Forces and potentials from energy bounds for ¹A₁ and ³A₁ in BeH₃⁵⁺ (triangle with a long tail, R = 1.25 bohr)

Two electrons move in the continuum around fixed nuclei: H(1), H(2) and H(3) form an equilateral triangle of side R, and Be is a distance 2R beyond H(3), on the line from the triangle's centre, where R = 1.25. In atomic units Ĥ = h₁ + h₂ + 1/r₁₂, with h = −∇²/2 − 1/r_H(1) − 1/r_H(2) − 1/r_H(3) − 4/r_Be. Energies omit the nuclear repulsion, 3·1/1.25 + 4/2.5 + 2·4/3.637 ≈ 6.200. The point group is C2v, with H(1) at (0, 0.63, −2.20), H(2) at (0, −0.63, −2.20), H(3) at (0, 0, −1.12) and Be at (0, 0, 1.38). In each of the sectors ¹A₁ (totally symmetric) and ³A₁, the levels are E₀ ≤ E₁ ≤ …, with each multiplet counted once. What does an enclosure of E₀ prove about the exact state?

Bounds are rounded outwards (lower ones and ρ down, upper ones up), and the factor 2λ + 2c − s is rounded up. Relative widths come from the printed numbers.

Certified lower bounds on the levels of h include −8.958 (1a₁), −3.637 (2a₁), −3.130 (3a₁) and −2.766 (4a₁). Their sums bound the levels of Ĥ, as the repulsion is positive. Bazley's projection, 1/r₁₂ ≥ (Q r₁₂ Q)⁻¹ with Q spanned by the pairs of 31 orbitals, restores part of it:

sector | some low configurations without repulsion | Bazley's E₀ ≥ | Bazley's E₁ ≥
¹A₁ | (1a₁)² −17.916, 1a₁ 2a₁ −12.595, 1a₁ 3a₁ −12.088 | −15.791 | −12.206
³A₁ | 1a₁ 2a₁ −12.595, 1a₁ 3a₁ −12.088, 1a₁ 4a₁ −11.724 | −12.209 | −11.452

A normalized ψ of K correlated Gaussians has λ = ⟨Ĥ⟩ and r = (Ĥ − λ)ψ. Even with half its kinetic energy, h is certified to stay above −19.7. So with T the electrons' kinetic energy and any s > 0, Ĥ + c ≥ (T + s)/2 for c = 39.4 + s/2. Given ρ ≤ E₁ and μ ≥ ⟨r|(Ĥ + c)⁻¹|r⟩, the weighted Temple inequality bounds λ − E₀ by ε = μ(ρ + c)/(ρ − λ). Where Bazley's bound on E₀ is closer, ε is the distance to that. The part χ of ψ orthogonal to the exact state lies above ρ and has ⟨χ|Ĥ − E₀|χ⟩ ≤ ε, so ‖χ‖² ≤ b = ε/(ρ − λ) and ⟨χ|T|χ⟩ ≤ τ = 2ε + (2λ + 2c − s)b. By hydrogen's inequality ⟨χ|1/r|χ⟩ ≤ ‖χ‖‖∇χ‖, its 1/r₁₂ is at most √(bτ), and its Σ1/r over both electrons twice that. For an operator A ≥ 0, √⟨A⟩ obeys the triangle inequality, so the exact mean lies between the two values (√⟨ψ|A|ψ⟩ ± √⟨χ|A|χ⟩)², once the larger is divided by 1 − b. Each step is rounded outwards, with μ covering the rounding of λ, and each ± has one more unit in its last digit for the rounding of the root before it.

¹A₁ has ρ = −12.206, s = 10 and c = 44.4. Some smaller bases give:

K | λ | μ | ε | b | τ | √(T in ψ) ± √τ | exact T
16 | −15.5574 | 0.00183 | 0.0176 | 0.00526 | 0.287 | 3.694 ± 0.537 | [9.9, 18.0]
32 | −15.55806 | 0.000163 | 0.00157 | 0.000469 | 0.0256 | 3.694 ± 0.161 | [12.4, 14.9]
64 | −15.5581268 | 5.93×10⁻⁶ | 0.0000570 | 1.71×10⁻⁵ | 0.000930 | 3.6942 ± 0.0306 | [13.42, 13.88]

At K = 128 (16 s), λ = −15.55812885 and μ = 7.91×10⁻⁷. Rounding up, ε = 0.00000760, b = 0.00000760/3.35212885 = 2.27×10⁻⁶, τ = 2·0.00000760 + 47.69·2.27×10⁻⁶ = 0.000124 and √(bτ) = 1.68×10⁻⁵.

A | mean in ψ | its root ± √(bound in χ) | exact mean | relative width
T | 13.64719 | 3.6942 ± 0.0113 | [13.56, 13.74] | 1.3%
1/r₁₂ | 2.189620 | 1.47974 ± 0.00411 | [2.177, 2.202] | 1.1%
Σ1/r_H(1) | 0.551237 | 0.74245 ± 0.00581 | [0.542, 0.560] | 3.3%
Σ1/r_H(3) | 0.802809 | 0.89600 ± 0.00581 | [0.792, 0.814] | 2.7%
Σ1/r_Be | 7.372414 | 2.71522 ± 0.00581 | [7.340, 7.405] | 0.88%

³A₁ has ρ = −11.452, s = 10 and c = 44.4. Some smaller bases give:

K | λ | μ | ε | b | τ | √(T in ψ) ± √τ | exact T
32 | −12.196 | 0.00258 | 0.013 | 0.0175 | 0.979 | 3.004 ± 0.991 | [4, 17]
64 | −12.1973 | 0.000249 | 0.0111 | 0.0149 | 0.833 | 3.004 ± 0.914 | [4, 16]
128 | −12.19744 | 2.60×10⁻⁵ | 0.00115 | 0.00155 | 0.0867 | 3.004 ± 0.296 | [7.3, 11.0]

At K = 256 (54 s), λ = −12.197457 and μ = 3.83×10⁻⁶. Rounding up, ε = 0.000170, b = 0.000170/0.745457 = 0.000229, τ = 2·0.000170 + 54.41·0.000229 = 0.0128 and √(bτ) = 0.00172.

A | mean in ψ | its root ± √(bound in χ) | exact mean | relative width
T | 9.0229 | 3.004 ± 0.115 | [8.3, 9.8] | 17%
1/r₁₂ | 0.35878 | 0.5990 ± 0.0416 | [0.310, 0.411] | 28%
Σ1/r_H(1) | 1.24961 | 1.1179 ± 0.0588 | [1.12, 1.39] | 22%
Σ1/r_H(3) | 1.63240 | 1.2777 ± 0.0588 | [1.48, 1.79] | 19%
Σ1/r_Be | 4.36188 | 2.0885 ± 0.0588 | [4.11, 4.62] | 12%

The total energy E is E₀ ∈ [λ − ε, λ] plus the centres' own [6.1998, 6.1999]. The virial theorem gives the force on a uniform stretch, −R dE/dR = E + ⟨T⟩:

state | E | E + ⟨T⟩ | dE/dR | the frame tends to
¹A₁ | [−9.3584, −9.3582] | [4.2016, 4.3818] | [−3.51, −3.36] | expand
³A₁ | [−5.9979, −5.9975] | [2.3021, 3.8025] | [−3.1, −1.8] | expand

The exact means are ordered as follows.
T: ³A₁ < ¹A₁
1/r₁₂: ³A₁ < ¹A₁
Σ1/r_H(1): ¹A₁ < ³A₁
Σ1/r_H(3): ¹A₁ < ³A₁
Σ1/r_Be: ³A₁ < ¹A₁